Bose–Hubbard model on the trellis lattice at fixed chemical potential: moment bootstrap

Each site of the infinite trellis lattice (the 3.3.3.4.4 tiling, of ladders joined by zigzag bonds) holds any number of bosons, n = b†b. A site has 2 leg bonds, 1 rung bond and 2 zigzag bonds.
H = −Σ_leg (b_i†b_j + h.c.) − 3 Σ_rung (b_i†b_j + h.c.) − Σ_zigzag (b_i†b_j + h.c.) + 10 Σ n_i(n_i − 1) − 27 Σ n_i.
Bound e, the lowest energy per site over all particle numbers.

Bounds and proved ranges are rounded outwards (lower ends down, upper ends up). Gaps come from the rounded bounds.

For a first lower bound, dropping (b_i − b_j)†(b_i − b_j) ≥ 0 from every bond leaves 10n(n − 1) − 34n on each site. For n = 0, 1, 2, … this convex function starts 0, −34, −48, −42, −16, so e ≥ −48.

Trial states give the upper bounds −39.51 from a mean-field product with ⟨n⟩ = 2.07 and |⟨b⟩| = 1.24; −39.80 from a product of clusters of 4 sites.

The bootstrap works with the moments of a large periodic lattice's ground state, which stays a ground state when averaged over the space group, complex conjugation and the global phase. Let 1 be a neighbour of site 0 across a leg bond, 2 be a neighbour across a rung bond and 3 be a neighbour across a zigzag bond, and average over the choices. Then
e = −27⟨n⟩ + 10⟨b†²b²⟩ − 2⟨b₀†b₁⟩ − 3⟨b₀†b₂⟩ − 2⟨b₀†b₃⟩.
Minimizing this under constraints that the ground state obeys gives a lower bound. For any operators O, the matrix ⟨O†O′⟩ is positive (positivity), and ⟨[H, O]⟩ = 0 (stationarity). As no O can lower the energy, the matrix G(O, O′) = ½⟨O†[H, O′] + O′†[H, O]⟩ is positive too (stability). For example,
G(b, b) = 27⟨n⟩ − 20⟨b†²b²⟩ + 2⟨b₀†b₁⟩ + 3⟨b₀†b₂⟩ + 2⟨b₀†b₃⟩
G(b†, b†) = −27 + 13⟨n⟩ + 20⟨b†²b²⟩ − 2⟨b₀†b₁⟩ − 3⟨b₀†b₂⟩ − 2⟨b₀†b₃⟩
G(n, n) = 2⟨b₀†b₁⟩ + 3⟨b₀†b₂⟩ + 2⟨b₀†b₃⟩
G(b², b²) = 34⟨b†²b²⟩ − 40⟨b†³b³⟩ + 4⟨b₀†²b₀b₁⟩ + 6⟨b₀†²b₀b₂⟩ + 4⟨b₀†²b₀b₃⟩
G(b†b², b†b²) = 7⟨b†²b²⟩ − 33⟨b†³b³⟩ − 20⟨b†⁴b⁴⟩ + 4⟨b₀†²b₀b₁⟩ + 6⟨b₀†²b₀b₂⟩ + 4⟨b₀†²b₀b₃⟩ + 2⟨b₀†³b₀²b₁⟩ + 3⟨b₀†³b₀²b₂⟩ + 2⟨b₀†³b₀²b₃⟩
G(b†², b†²) = −68 + 104⟨n⟩ + 206⟨b†²b²⟩ + 40⟨b†³b³⟩ − 8⟨b₀†b₁⟩ − 12⟨b₀†b₂⟩ − 8⟨b₀†b₃⟩ − 4⟨b₀†²b₀b₁⟩ − 6⟨b₀†²b₀b₂⟩ − 4⟨b₀†²b₀b₃⟩
G(b, b†b²) = 7⟨b†²b²⟩ − 20⟨b†³b³⟩ + 2⟨b₀†²b₀b₁⟩ + 3⟨b₀†²b₀b₂⟩ + 2⟨b₀†²b₀b₃⟩

The first rung is positivity for the operators 1, b₀², b₀³, and b, b† and n on site 0 and its 5 neighbours. Later rungs add stationarity and stability, which grow with the moments in use, and these groups of operators with their adjoints (not counting any that the first rung has):
hops (10 operators): b_i†b_j, n_j on bonds at site 0
far (20 operators): b within two steps
cubics (52 operators): b_i, n_i b_i, n_i b_j, b_i†b_j² on the hops' bonds
pairs (21 operators): b_i², b_i b_j there
quartics (31 operators): b_i†²b_i², b_i†²b_i b_j, n_i n_j there
integers: ⟨O†(n₀ − m)(n₀ − m − 1)O′⟩ is positive, for m = 0…3 and O of degree 2 or less
Each dual certificate is checked in interval arithmetic. Its residual is controlled by a priori bounds ⟨b†ᵏbᵏ⟩ ≤ 2.7, 4.6, 6.0, 5.4, … for k = 1, 2, …, which follow from G(bᵏ, bᵏ) ≥ 0.

Each row keeps the earlier constraints. Where there was a choice, the first column shows the gap that each candidate would leave, and the best was taken. Gaps to −39.80 are relative to the size of the best trial state's hopping energy, which is 10.9.
gap if added | added | moments | largest matrix | e ≥ | gap | seconds (other candidates excluded)
– | first rung | 17 | 7 | −48.41 | 79% | 0.02
– | stationarity and stability | 32 | 7 | −48.41 | 79% | 0.02
hops 16%, far 79%, cubics 27%, pairs 79%, quartics 46%, integers 75% | hops | 204 | 17 | −41.56 | 16% | 0.07
far 16%, cubics 12%, pairs 12%, quartics 9.2%, integers 16% | quartics | 500 | 48 | −40.80 | 9.2% | 0.4
far 9.2%, cubics 8.1%, pairs 9.2%, integers 9.0% | cubics | 1339 | 48 | −40.68 | 8.1% | 3
far 6.4%, pairs 8.1%, integers 8.0% | far | 1755 | 48 | −40.50 | 6.4% | 7
pairs 6.4%, integers 6.3% | integers | 1755 | 48 | −40.49 | 6.3% | 8
– | pairs | 1755 | 48 | −40.49 | 6.3% | 7
The last rung has 185 stationarity equations. Its gap is 13% without stability, 12%* without quartics, 9.1% without hops, 8.9% without cubics, 7.9% without far, 6.6% without stationarity, 6.4% without integers and still 6.3% without pairs. An asterisk means that the solver stalled short of the optimum, and the entry is the best that was certified with those constraints or some of them.

Some optimal moments of the first and last rungs follow. They are uncertified, and quantities at an optimum use their unrounded values. Extremizing a moment on the last rung, with the energy held below the best trial state's, proves a range for it. A dash marks a first-rung moment that isn't in e, or a range that wasn't calculated.
moment | first rung | last rung | proved range
⟨n⟩ | 2.20 | 2.08 | 1.94 to 2.21
⟨b†²b²⟩ | 2.64 | 2.68 | 2.22 to 3.11
⟨b₀†b₁⟩ | 2.20 | 1.54 | 1.07 to 1.72
⟨b₀†b₂⟩ | 2.200 | 1.655 | –
⟨b₀†b₃⟩ | 2.200 | 1.543 | –
⟨n₀n₁⟩ | – | 4.266 | –
⟨b†³b³⟩ | – | 1.654 | –
At the last optimum, G(b, b†b²)² ≤ G(b, b) G(b†b², b†b²) reads 4.30² ≤ 13.7 × 8.29. The bounds leave open whether the density is exactly 2. In all, −40.49 ≤ e ≤ −39.80. Fitted to the last rung's moments, the operator A ≈ b₀ + 1.57n₀b₀ − 0.52 Σ_leg b_j − 0.51 Σ_rung b_j − 0.66 Σ_zigzag b_j + 0.13n₀ Σ_leg b_j + 0.042n₀ Σ_rung b_j + 0.16n₀ Σ_zigzag b_j + 0.13 Σ_leg n_j b_j − 2.03 Σ_rung n_j b_j + 0.29 Σ_zigzag n_j b_j has ⟨A†A⟩ = 0.039 before rounding, against 2.1 for its first term alone, so its square is a nearly tight constraint.

With stationarity, stability, hops, quartics and cubics added, at other chemical potentials:
coefficient of Σ n | e ≥ | trial state's e | ⟨n⟩
−17 | −22.44 | −21.63 | 1.35 to 1.76
−22 | −30.92 | −30.06 | 1.61 to 2.01
−32 | −51.72 | −50.79 | 2.14 to 2.51
−37 | −64.03 | −63.06 | 2.40 to 2.76